Temple's inequality for a quadratic-plus-quartic potential in three dimensions

(a) A particle in three dimensions has H = −∇² + V with V = 2r⁴ + r²/4 (ħ²/2m = 1). E₀ is its lowest energy. Enclose E₀ from the mean and variance of H in simple states, with a proved bound on the next level.
(b) As in (a), with V = 2r⁴ + 2r².

Bounds are rounded outwards (lower ones down, upper ones up), and energy variances are rounded up. Gaps and percentages come from the rounded numbers as printed.

(a) The ground state has no node, so work among radial states. Here ∇²ψ = ψ″ + 2ψ′/r, with weight r².

Let E₁ be the next level in this sector. The harmonic potential V₀ = 25r²/4 has levels eₙ = (5/2)(4n + 3). Since
  V − V₀ + 9/2 = 2r⁴ − 6r² + 9/2 = 2(r² − 3/2)² ≥ 0
min–max gives E₁ ≥ 35/2 − 9/2 = 13.

If E₁ ≥ ρ, then (H − E₀)(H − ρ) ≥ 0, so a state of mean energy η < ρ and variance σ² gives Temple's bounds η − σ²/(ρ − η) ≤ E₀ ≤ η. Take ρ = 13.

For ψ = φ = e^(−9r²/8), (H − 27/4)ψ = (2r⁴ − 77r²/16)φ. Averaging over the normalized φ², ⟨rⁿ⁺²⟩/⟨rⁿ⟩ = 2(n + 3)/9, so ⟨r²⟩ = 2/3, ⟨r⁴⟩ = 20/27, ⟨r⁶⟩ = 280/243 and ⟨r⁸⟩ = 560/243. Then
  (ψ, (H − 27/4)ψ) = ⟨2r⁴ − 77r²/16⟩ = 40/27 − 77/24 = −373/216
  ‖(H − 27/4)ψ‖² = ⟨4r⁸ − 77r⁶/4 + 5929r⁴/256⟩ = 2240/243 − 5390/243 + 29645/1728 = 805/192
so η = 27/4 − 373/216 = 1085/216 and σ² = 805/192 − (373/216)² < 1.22. Thus E₀ ≥ 1085/216 − 1.22/(13 − 1085/216) > 4.8702.

For ψ = (1 + 2r²/3)φ with φ = e^(−3r²/2), (H − 5)ψ = (4r⁶/3 − 23r⁴/6 + 23r²/12)φ. Averaging over the normalized φ², ⟨rⁿ⁺²⟩/⟨rⁿ⟩ = (n + 3)/6, so ⟨r²⟩ = 1/2, ⟨r⁴⟩ = 5/12, ⟨r⁶⟩ = 35/72, ⟨r⁸⟩ = 35/48, ⟨r¹⁰⟩ = 385/288 and ⟨r¹²⟩ = 5005/1728. Then
  ‖ψ‖² = ⟨4r⁴/9 + 4r²/3 + 1⟩ = 5/27 + 2/3 + 1 = 50/27
  (ψ, (H − 5)ψ) = ⟨8r⁸/9 − 11r⁶/9 − 23r⁴/9 + 23r²/12⟩ = 35/54 − 385/648 − 115/108 + 23/24 = −17/324
  ‖(H − 5)ψ‖² = ⟨16r¹²/9 − 92r¹⁰/9 + 713r⁸/36 − 529r⁶/36 + 529r⁴/144⟩ = 5005/972 − 8855/648 + 24955/1728 − 18515/2592 + 2645/1728 = 2435/7776
so η = 5 + (−17/324)/(50/27) = 2983/600 and σ² = (2435/7776)/(50/27) − (17/600)² < 0.169. Thus E₀ ≥ 2983/600 − 0.169/(13 − 2983/600) > 4.9506.

So 4.9506 ≤ E₀ ≤ 4.9717, a gap of 0.43% of the zero-point energy. Numerically (uncertified) E₀ ≈ 4.96442. On the same scale the lower bounds 4.8702 and 4.9506 miss it by 1.9% and 0.28%, and the upper bounds 5.0232 and 4.9717 by 1.2% and 0.15%. By Eckart's inequality the last state has a squared overlap of at least (ρ − η)/(ρ − E₀) ≥ (4817/600)/(13 − 4.9506) ≥ 0.9973 with the true one.

(b) The harmonic potential V₀ = 9r² has levels eₙ = 3(4n + 3). Since
  V − V₀ + 49/8 = 2r⁴ − 7r² + 49/8 = 2(r² − 7/4)² ≥ 0
min–max gives E₁ ≥ 21 − 49/8 = 119/8.

Take ρ = 119/8.

For ψ = φ = e^(−5r²/4), (H − 15/2)ψ = (2r⁴ − 17r²/4)φ. Averaging over the normalized φ², ⟨rⁿ⁺²⟩/⟨rⁿ⟩ = (n + 3)/5, so ⟨r²⟩ = 3/5, ⟨r⁴⟩ = 3/5, ⟨r⁶⟩ = 21/25 and ⟨r⁸⟩ = 189/125. Then
  (ψ, (H − 15/2)ψ) = ⟨2r⁴ − 17r²/4⟩ = 6/5 − 51/20 = −27/20
  ‖(H − 15/2)ψ‖² = ⟨4r⁸ − 17r⁶ + 289r⁴/16⟩ = 756/125 − 357/25 + 867/80 = 5211/2000
so η = 15/2 − 27/20 = 123/20 and σ² = 5211/2000 − (27/20)² = 783/1000. Thus E₀ ≥ 123/20 − (783/1000)/(119/8 − 123/20) > 6.060.

So 6.060 ≤ E₀ ≤ 6.150, a gap of 1.5% of the zero-point energy. Numerically (uncertified) E₀ ≈ 6.1159. On the same scale the lower bound misses it by 0.91%, and the upper by 0.56%. By Eckart's inequality this state has a squared overlap of at least (ρ − η)/(ρ − E₀) ≥ (349/40)/(119/8 − 6.06) ≥ 0.989 with the true one.